The anatomy of a DQG certificate for singlet NiCl₂, (14e, 9o)

The model geometry, chosen for the singlet, is linear, with these bond lengths in Å: each Ni–Cl 2.07. H is the Coulomb Hamiltonian of 14 electrons in the 9 natural orbitals of a ¹B₁g CASSCF/cc-pVDZ solution, with 24 inner orbitals (7 ag, 1 b₂g, 1 b₃g, 7 b₁u, 4 b₂u, 4 b₃u) kept full. This finite model is defined by its integrals in double precision, and its lower bounds say nothing about the continuum.

Orbitals (D2h labels; main atomic weights; outer means beyond the valence shells):
1 (ag): σ(Ni–Cl); Cl 3p 77%, Ni 3d 9%
2 (b₂g), 3 (b₃g): π(Ni–Cl); Cl 3p 94%
4 (ag), 5 (b₁g): Ni 3dδ
6 (ag): Ni 3dσ
7 (b₃g), 8 (b₂g): Ni 3dπ
9 (ag): outer Ni d

The determinant Φ with occupations |222222200⟩ lies at −2425.8901 hartree. E is H's lowest singlet eigenvalue, in millihartree (mEh) from there, and −E will be called the correlation energy. Which spin and symmetry blocks of the D, Q and G conditions carry the lower bound, and which squares hold its slack?

Energy bounds are rounded outwards (lower ones down, upper ones up). The gaps and percentages that follow come from the printed numbers, except the channels' shares in Φ and Ψ, which are rounded to add up to 100%.

⟨H⟩ is linear in the one- and two-electron density matrices (the moments), so its minimum under conditions that every state obeys is a lower bound, here certified in interval arithmetic. The minimizing moments are called the optimum. With annihilators a, occupations n = a†a and their total N, ⟨B†B⟩ ≥ 0 for any linear combination B of monomials aa (D), a†a† (Q) or a†a (G). For aaa (T1) or a†aa (T2), the three-electron terms cancel in ⟨B†B + BB†⟩ ≥ 0. T2′ is ⟨B†B + CC†⟩ ≥ 0, where C is of type a†aa and B adds single annihilators to it. The moments are spin-invariant, and obey the sum rules ⟨X(N − 14)⟩ = ⟨XS_z⟩ = 0 for X = 1 or a†a. So the 14 electrons form 28 singlet and 63 triplet pairs, and the 4 holes 3 and 3. The singlet operators are P(p,q) = (a_p↑a_q↓ + a_q↑a_p↓)/√2, P(p,p) = a_p↑a_p↓ and C(p,q) = (a†_p↑a_q↑ + a†_p↓a_q↓)/√2, and the triplets are represented by R(p,q) = a_p↑a_q↑ and M(p,q) = a†_p↑a_q↓. Each condition thus splits into a singlet and a triplet channel, which are matrices with a row for each operator.

Full CI (128 ¹B₁g functions) gives a state Ψ with the leading weights |222222110⟩ 0.559, |222211220⟩ 0.437, |222022112⟩ 0.0011, |222011222⟩ 0.00083, |222121112⟩ 0.00053, |221122211⟩ 0.00039 and occupations 2.000, 1.999, 1.999, 1.994, 1.562, 1.561, 1.439, 1.439, 0.007. By symmetry Φ has no weight in it, so the correlation energy here includes a change of configuration. Ψ proves E ≤ −72.3127 and is numerically exact, so a lower bound's gap to that is its own slack. DQG gives E ≥ −73.802 in 0.2 s, a gap of 1.4893 mEh, or 2.1% of the correlation energy.

The multipliers found write H − L = Σ w B†B, with L the bound and w ≥ 0 in mEh, up to the sum rules and the spin average. So in Φ the squares add up to −L = 73.802 mEh. These are the largest, with the leading terms of each normalized B (all such details are uncertified).
block | terms of B that annihilate Φ | its other terms | w | ⟨B†B⟩ in Φ | product
Q singlet Ag | 0.61 P†(1,9) − 0.40 P†(1,4) + 0.38 P†(4,6) + … | −0.24 P†(8,8) + … | 257 | 0.058 | 14.9
Q singlet Ag | 0.62 P†(5,5) + 0.41 P†(7,7) + 0.36 P†(1,9) + … | 0.34 P†(8,8) | 128 | 0.11 | 14.1
Q singlet Ag | −0.57 P†(5,5) + 0.39 P†(7,7) − 0.31 P†(6,6) + … | 0.58 P†(8,8) + … | 34.4 | 0.34 | 11.7
G singlet Ag | 0.78 C(4,9) − 0.38 C(6,9) − 0.26 C(1,6) + … | −0.12 C(3,3) − 0.12 C(2,2) − 0.11 C(1,1) + 0.10 C(5,5) + 0.09 C(7,7) + … | 1987 | 0.0047 | 9.34
That is 68% of the sum.

In Ψ they add up to the gap, and the bound would be exact if every B annihilated Ψ. These are the largest there.
block | terms of B that annihilate Φ | its other terms | w | ⟨B†B⟩ in Ψ | product
G singlet Ag | 0.78 C(4,9) − 0.38 C(6,9) − 0.26 C(1,6) + … | −0.12 C(3,3) − 0.12 C(2,2) − 0.11 C(1,1) + 0.10 C(5,5) + 0.09 C(7,7) + … | 1987 | 0.00011 | 0.219
D singlet Ag | 1.00 P(9,9) + … | 0.05 P(4,4) − 0.03 P(4,6) + 0.03 P(6,6) + 0.02 P(5,5) + 0.02 P(7,7) + … | 623 | 0.00030 | 0.187
G triplet Ag | 0.78 M(9,9) − 0.33 M(4,9) − 0.25 M(1,1) + … | 0.02 M(9,4) − 0.01 M(9,6) | 462 | 0.00037 | 0.171
G singlet B₁g | 0.97 C(5,9) + 0.22 C(2,7) + … | 0.01 C(9,5) + … | 167 | 0.00081 | 0.135
That is 48% of the sum.

Each channel's share of those two sums, over all its squares before rounding, and the bound without it:
channel | rows | in Φ | in Ψ | E ≥ without it | factor on the gap
D singlet | 45 | 4% | 13% | −74.51 | ×1.48
D triplet | 36 | < 1% | < 1% | −73.802 | ×1.00
Q singlet | 45 | 75% | 19% | −146.8 | ×50.0
Q triplet | 36 | < 1% | 10% | −119.6 | ×31.8
G singlet | 81 | 15% | 33% | −110.1 | ×25.4
G triplet | 81 | 6% | 25% | −76.63 | ×2.90

Without the Q singlet, the optimum violates Q, for example on orbitals 7, 8 [Ni 3dπ]. Take B₁ = a†₇↑a†₇↓ and B₂ = a†₈↑a†₈↓.
rounded mean of | Ψ | optimum
B₁†B₁ = (1−n₇↑)(1−n₇↓) = 1 − n₇↑ − n₇↓ + n₇↑n₇↓ | 0.000 | −0.001
B₂†B₂ = (1−n₈↑)(1−n₈↓) = 1 − n₈↑ − n₈↓ + n₈↑n₈↓ | 0.000 | −0.030
B₁†B₂ = a₇↓a₇↑a†₈↑a†₈↓ = a†₈↑a†₈↓a₇↓a₇↑ | 0.000 | −0.187
The last column's −0.030 for B₂ is already impossible, and the cross term makes it worse. For B = B₁ + B₂, ⟨B†B⟩ = −0.001 − 0.030 − 2×0.187 = −0.405, against 0.000 in Ψ.

Without the Q triplet, the optimum violates Q, for example on orbitals 5 [Ni 3dδ], 6 [Ni 3dσ] and 7, 8 [Ni 3dπ]. Take B₁ = a†₅↑a†₇↑ and B₂ = a†₆↑a†₈↑.
rounded mean of | Ψ | optimum
B₁†B₁ = (1−n₅↑)(1−n₇↑) = 1 − n₅↑ − n₇↑ + n₅↑n₇↑ | 0.000 | 0.000
B₂†B₂ = (1−n₆↑)(1−n₈↑) = 1 − n₆↑ − n₈↑ + n₆↑n₈↑ | 0.000 | −0.027
B₁†B₂ = a₇↑a₅↑a†₆↑a†₈↑ = a†₆↑a†₈↑a₇↑a₅↑ | 0.000 | 0.099
The last column's −0.027 for B₂ is already impossible, and the cross term makes it worse. For B = B₁ − B₂, ⟨B†B⟩ = 0.000 − 0.027 − 2×0.099 = −0.225, against 0.000 in Ψ.

Without the G singlet, the optimum violates G, for example on orbitals 2 [π(Ni–Cl)], 5 [Ni 3dδ], 6 [Ni 3dσ], 7, 8 [Ni 3dπ] and 9 [outer Ni d]. Take B₁ = a†₈↑a₆↑, B₂ = a†₅↓a₇↓ and B₃ = a†₂↑a₉↑.
rounded mean of | Ψ | optimum
B₁†B₁ = n₆↑(1−n₈↑) = n₆↑ − n₆↑n₈↑ | 0.28020 | 0.34892
B₂†B₂ = (1−n₅↓)n₇↓ = n₇↓ − n₅↓n₇↓ | 0.21920 | 0.11770
B₃†B₃ = (1−n₂↑)n₉↑ = n₉↑ − n₂↑n₉↑ | 0.00011 | 0.00996
B₁†B₂ = a†₆↑a₈↑a†₅↓a₇↓ = a†₅↓a†₆↑a₈↑a₇↓ | −0.24756 | −0.18780
B₁†B₃ = a†₆↑a₈↑a†₂↑a₉↑ = −a†₂↑a†₆↑a₉↑a₈↑ | −0.00272 | −0.02564
B₂†B₃ = a†₇↓a₅↓a†₂↑a₉↑ = −a†₂↑a†₇↓a₉↑a₅↓ | 0.00237 | 0.00177
For B = 2B₁ + 3B₂ + 4B₃, the last column gives ⟨B†B⟩ = 4×0.34892 + 9×0.11770 + 16×0.00996 − 12×0.18780 − 16×0.02564 + 24×0.00177 = −0.00702, against 0.13800 in Ψ.

Without the G triplet, the optimum violates G, for example on orbitals 2 [π(Ni–Cl)], 5 [Ni 3dδ], 6 [Ni 3dσ], 7, 8 [Ni 3dπ] and 9 [outer Ni d]. Take B₁ = a†₈↑a₆↓, B₂ = a†₅↑a₇↓ and B₃ = a†₂↑a₉↓.
rounded mean of | Ψ | optimum
B₁†B₁ = n₆↓(1−n₈↑) = n₆↓ − n₆↓n₈↑ | 0.2802 | 0.2767
B₂†B₂ = (1−n₅↑)n₇↓ = n₇↓ − n₅↑n₇↓ | 0.2192 | 0.2179
B₃†B₃ = (1−n₂↑)n₉↓ = n₉↓ − n₂↑n₉↓ | 0.0001 | 0.0003
B₁†B₂ = a†₆↓a₈↑a†₅↑a₇↓ = a†₅↑a†₆↓a₈↑a₇↓ | 0.2476 | 0.2447
B₁†B₃ = a†₆↓a₈↑a†₂↑a₉↓ = −a†₂↑a†₆↓a₉↓a₈↑ | −0.0028 | −0.0050
B₂†B₃ = a†₇↓a₅↑a†₂↑a₉↓ = −a†₂↑a†₇↓a₉↓a₅↑ | −0.0025 | 0.0004
For B = B₁ − B₂ + 2B₃, the last column gives ⟨B†B⟩ = 0.2767 + 0.2179 + 4×0.0003 − 2×0.2447 − 4×0.0050 − 4×0.0004 = −0.0152, against 0.0034 in Ψ.

Without the D singlet, the optimum violates D, for example on orbitals 4 [Ni 3dδ], 6 [Ni 3dσ] and 9 [outer Ni d]. Take B₁ = a₄↓a₄↑, B₂ = a₆↓a₆↑ and B₃ = a₉↓a₉↑.
rounded mean of | Ψ | optimum
B₁†B₁ = n₄↑n₄↓ | 0.9963 | 0.9937
B₂†B₂ = n₆↑n₆↓ | 0.5610 | 0.5524
B₃†B₃ = n₉↑n₉↓ | 0.0028 | 0.0033
B₁†B₂ = a†₄↑a†₄↓a₆↓a₆↑ | 0.0003 | 0.0008
B₁†B₃ = a†₄↑a†₄↓a₉↓a₉↑ | −0.0433 | −0.0517
B₂†B₃ = a†₆↑a†₆↓a₉↓a₉↑ | −0.0085 | −0.0251
For B = B₁ + B₂ + 17B₃, the last column gives ⟨B†B⟩ = 0.9937 + 0.5524 + 289×0.0033 + 2×0.0008 − 34×0.0517 − 34×0.0251 = −0.1098, against 0.6059 in Ψ.

Dropping a single symmetry block of G gives these lower bounds, and factors on the gap.
symmetry | rows | singlet | triplet
Ag | 25 | −108.9 (×24.6) | −76.40 (×2.74)
B₁g | 16 | −73.934 (×1.09) | −73.951 (×1.10)
B₂g | 20 | −73.939 (×1.09) | −73.871 (×1.05)
B₃g | 20 | −73.984 (×1.12) | −73.839 (×1.02)

Adding three-index channels to DQG, one at a time:
added | rows | E ≥ | gap closed | seconds
T1 doublet | 240 | −73.613 | 13% | 0.4
T1 quartet | 84 | −73.802 | 0% | 0.2
T2′ doublet | 738 | −72.4213 | 93% | 3.0
T2′ quartet | 324 | −73.182 | 42% | 0.6
all four | 1386 | −72.4004 | 94% | 4.2